A moment hierarchy for spins 5/2 on a ring of 14

All 14 sites have spin s = 5/2. H = Σ J Sᵢ·Sⱼ over 14 bonds:
J = 1 on 1–2, 1–14, 2–3, 3–4, 4–5, 5–6, 6–7, 7–8, 8–9, 9–10, 10–11, 11–12, 12–13, 13–14
It has 7.8×10¹⁰ states and 28 site symmetries. Enclose its ground-state energy E₀.

Bounds are rounded outwards (lower ones down, upper ones up). Gaps and percentages come from the printed bounds.

Luttinger–Tisza. The matrix J has det(x − J) = (x + 2)(x − 2)(x³ − x² − 2x + 1)²(x³ + x² − 2x − 1)². Its lowest eigenvalue is −2, so J + μ ⪰ 0 for μ = 2. Then H + ½Σ μSᵢ² is a sum of squares, and E₀ ≥ −½Σ μ s(s+1) = −½(14×2×8.75) ≥ −122.50. With s² instead, unentangled states have ⟨H⟩ ≥ −87.50.

Or split H into solvable pieces and their symmetry images, and add up the minima. S(A) sums the spins on the sites A:
  0.5 S₁·S(2,14) ≥ −0.5×(5/2)×(5 + 1) = −7.5 [14 images]
Pairs in several pieces get their full J: 2×0.5 = 1 on 1–2 (and pairs equivalent by symmetry). So E₀ ≥ −14×7.5 = −105. Luttinger–Tisza's optimum would make 0.5 S₁·S(2,14) ≈ −8.8, below its minimum.

Matrix-product states of spin 0 keeping 10, 30, 100 and 300 multiplets (12 s) certify E₀ ≤ −100.77, −101.001, −101.007 and −101.007. From below, minimize ⟨H⟩ over moments that obey ⟨O†O⟩ ≥ 0 for O in a growing span of operators, and two commutator conditions that any ground state meets. Quadratics are Sᵢ·Sⱼ, Sᵢ×Sⱼ and the symmetric traceless tensors SᵢᵃSⱼᵇ (also with i = j). Gaps are relative to the best trial energy, −101.007:
  the identity and the 14 spins, which is Luttinger–Tisza with the best μ (7 moments, <0.1 s): E₀ ≥ −122.50, gap 21%
  + quadratics on the 14 bonds (39 moments, <0.1 s): E₀ ≥ −101.95, gap 0.93%
  + quadratics on 28 pairs within distance 2 (77 moments, <0.1 s): E₀ ≥ −101.79, gap 0.78%
  + quadratics on all 91 pairs (194 moments, 0.3 s): E₀ ≥ −101.38, gap 0.37%
  + ⟨[H, Sᵢ·Sⱼ×Sₖ]⟩ = 0 (194 moments, 0.2 s): E₀ ≥ −101.35, gap 0.34%
  + ⟨[O†, [H, O]]⟩ ≥ 0 (194 moments, 0.6 s): E₀ ≥ −101.25, gap 0.24%
  + Sᵢ(Sⱼ·Sₖ) and Sᵢ·Sⱼ×Sₖ on connected sites (307 moments, 0.8 s): E₀ ≥ −101.070, gap 0.062%
So −7.2193 ≤ E₀/14 ≤ −7.2147. Entanglement gains at least −87.5 + 101.007 = 13.507, and the enclosure's width, 0.063, is 0.47% of that.

The quadratics gain 21.12 in reaching −101.38. That bound falls to −102.56 (6% of the gain lost) without Sᵢ·Sⱼ, falls to −115.44 (67% of the gain lost) without Sᵢ×Sⱼ and barely changes without the tensors.

Uncertified mean ⟨Sᵢ·Sⱼ⟩ in the last relaxation (trial state in brackets):
  distance 1: −7.22 (−7.21) on 14 pairs like 1–2
  distance 2: 5.63 (5.64) on 14 pairs like 1–3
  distance 3: −5.20 (−5.22) on 14 pairs like 1–4
  distance 4: 4.79 (4.83) on 14 pairs like 1–5
  distance 5: −4.62 (−4.67) on 14 pairs like 1–6
  distance 6: 4.48 (4.53) on 14 pairs like 1–7
  distance 7: −4.47 (−4.52) on 7 pairs like 1–8
The pieces' gap of 4.0% arises as the trial state's unrounded correlations give 0.5 S₁·S(2,14) ≈ −7.21 against −7.5.

With ⟨H⟩ at most the trial energy, quadratics and commutators certify that in any ground state ⟨Sᵢ·Sⱼ⟩, averaged over the 14 pairs like 1–3, is in [5.49, 5.72], out of [−8.75, 6.25]. Likewise S(S+1) ≤ 1.8, so the total spin is 0. As no loop is frustrated, Lieb–Mattis agrees.